Testing whether energies add for a quartic single well

(a) A particle on the line has H = −d²/dx² + V with V = x⁴/4 − x³/2 − x²/2 − x/4 (ħ²/2m = 1). E₀ is its lowest energy. Let e₁ and e₂ be the corresponding energies with V replaced by V₁ = x⁴/8 − x³/2 and by V₂ = x⁴/8 − x²/2 − x/4. Prove or refute the claim E₀ ≥ e₁ + e₂.
(b) As in (a), with V = x⁴/4 − x³/2 − x²/2 − x/2, V₁ = x⁴/8 − x²/2 and V₂ = x⁴/8 − x³/2 − x/2.
(c) As in (a), with V = x⁴/4 − x³/2 − x²/2 − 9x, V₁ = x⁴/8 − x²/2 and V₂ = x⁴/8 − x³/2 − 9x.

Bounds are rounded outwards (lower ones down, upper ones up). Percentages and bounds on e₁ + e₂ come from the rounded numbers as printed.

(a) Adding the two Hamiltonians counts the kinetic energy twice, so the claim is not automatic. For real W(x), integrating ‖ψ′ + Wψ‖² by parts gives H = A†A + U, with A = d/dx + W and U = V + W′ − W². As A†A ≥ 0, H ≥ inf U, and a number lies under U if the difference can be written with no negative term.

For V₁. Take ψ = φ = e^(−3(x − 8/3)²/4), so that ψ′/φ = 4 − 3x/2. Averaging over the normalized φ², x is Gaussian with mean 8/3 and variance 1/3, so ⟨x⟩ = 8/3, ⟨x²⟩ = 67/9, ⟨x³⟩ = 584/27 and ⟨x⁴⟩ = 5275/81. Then
  kinetic = ⟨9x²/4 − 12x + 16⟩ = 67/4 − 32 + 16 = 3/4
  potential = ⟨x⁴/8 − x³/2⟩ = 5275/648 − 292/27 = −1733/648
and e₁ ≤ 3/4 − 1733/648 = −1247/648 < −1.92.

For V₂. Take ψ = φ = e^(−(x − 1)²/2), so that ψ′/φ = 1 − x. Averaging over the normalized φ², x is Gaussian with mean 1 and variance 1/2, so ⟨x⟩ = 1, ⟨x²⟩ = 3/2 and ⟨x⁴⟩ = 19/4. Then
  kinetic = ⟨x² − 2x + 1⟩ = 3/2 − 2 + 1 = 1/2
  potential = ⟨x⁴/8 − x²/2 − x/4⟩ = 19/32 − 3/4 − 1/4 = −13/32
and e₂ ≤ 1/2 − 13/32 = 3/32 < 0.10.

For V. With W = bx² + a, U = (1/4 − b²)x⁴ − x³/2 − (2ab + 1/2)x² + (2b − 1/4)x − a², and inf U is largest near a = −1.08 and b = 0.329. For W = x²/3 − 1,
  W′ = 2x/3 and W² = x⁴/9 − 2x²/3 + 1
  U = 5x⁴/36 − x³/2 + x²/6 + 5x/12 − 1
  U + 11/8 = 5x⁴/36 − x³/2 + x²/6 + 5x/12 + 3/8 = (5/36)(x² − 9x/5 − 6/5)² + (1/20)(x − 11/6)² + 1/144 ≥ 0
so E₀ ≥ −11/8 > −1.38.

So e₁ + e₂ ≤ −1.82 < −1.38 ≤ E₀, and the claim is true here. Numerically (uncertified) e₁ ≈ −1.983, e₂ ≈ −0.020 and E₀ ≈ −1.045, so the sum is off by 66% of the zero-point energy (1.46).

(b) For V₁. Take ψ = φ = e^(−x²/4), so that ψ′/φ = −x/2. Averaging over the normalized φ², x is Gaussian with mean 0 and variance 1, so ⟨x²⟩ = 1 and ⟨x⁴⟩ = 3. Then
  kinetic = ⟨x²/4⟩ = 1/4
  potential = ⟨x⁴/8 − x²/2⟩ = 3/8 − 1/2 = −1/8
and e₁ ≤ 1/4 − 1/8 = 1/8 < 0.13.

For V₂. Take ψ = φ = e^(−4(x − 3)²/5), so that ψ′/φ = 24/5 − 8x/5. Averaging over the normalized φ², x is Gaussian with mean 3 and variance 5/16, so ⟨x⟩ = 3, ⟨x²⟩ = 149/16, ⟨x³⟩ = 477/16 and ⟨x⁴⟩ = 25131/256. Then
  kinetic = ⟨64x²/25 − 384x/25 + 576/25⟩ = 596/25 − 1152/25 + 576/25 = 4/5
  potential = ⟨x⁴/8 − x³/2 − x/2⟩ = 25131/2048 − 477/32 − 3/2 = −8469/2048
and e₂ ≤ 4/5 − 8469/2048 < −3.33.

For V. With W = ax², U = (1/4 − a²)x⁴ − x³/2 − x²/2 + (2a − 1/2)x, and inf U is largest near a = 0.104. For W = x²/6,
  W′ = x/3 and W² = x⁴/36
  U = 2x⁴/9 − x³/2 − x²/2 − x/6
  U + 73/25 = 2x⁴/9 − x³/2 − x²/2 − x/6 + 73/25 = (2/9)(x² − 9x/8 − 12/5)² + (41/144)(x − 12/5)² + x²/1440 ≥ 0
so E₀ ≥ −73/25 = −2.92.

So e₁ + e₂ ≤ −3.20 < −2.92 ≤ E₀, and the claim is true here. Numerically (uncertified) e₁ ≈ 0.069, e₂ ≈ −3.385 and E₀ ≈ −1.476, so the sum is off by 119% of the zero-point energy (1.55).

(c) For V₁. Take ψ = φ = e^(−x²/4), so that ψ′/φ = −x/2. Averaging over the normalized φ², x is Gaussian with mean 0 and variance 1, so ⟨x²⟩ = 1 and ⟨x⁴⟩ = 3. Then
  kinetic = ⟨x²/4⟩ = 1/4
  potential = ⟨x⁴/8 − x²/2⟩ = 3/8 − 1/2 = −1/8
and e₁ ≤ 1/4 − 1/8 = 1/8 < 0.13.

For V₂. Take ψ = φ = e^(−5(x − 4)²/4), so that ψ′/φ = 10 − 5x/2. Averaging over the normalized φ², x is Gaussian with mean 4 and variance 1/5, so ⟨x⟩ = 4, ⟨x²⟩ = 81/5, ⟨x³⟩ = 332/5 and ⟨x⁴⟩ = 6883/25. Then
  kinetic = ⟨25x²/4 − 50x + 100⟩ = 405/4 − 200 + 100 = 5/4
  potential = ⟨x⁴/8 − x³/2 − 9x⟩ = 6883/200 − 166/5 − 36 = −6957/200
and e₂ ≤ 5/4 − 6957/200 = −6707/200 < −33.53.

For V. With W = ax², U = (1/4 − a²)x⁴ − x³/2 − x²/2 + (2a − 9)x, and inf U is largest near a = 0.0404. For W = x²/10,
  W′ = x/5 and W² = x⁴/100
  U = 6x⁴/25 − x³/2 − x²/2 − 44x/5
  U + 1017/40 = 6x⁴/25 − x³/2 − x²/2 − 44x/5 + 1017/40 = (x − 3)²[(6/25)(x + 47/24)² + 4447/2400] + (31/150)(x − 3/2)² ≥ 0
so E₀ ≥ −1017/40 > −25.43.

So e₁ + e₂ ≤ −33.40 < −25.43 ≤ E₀, and the claim is true here. Numerically (uncertified) e₁ ≈ 0.069, e₂ ≈ −33.543 and E₀ ≈ −22.063, so the sum is off by 415% of the zero-point energy (2.75).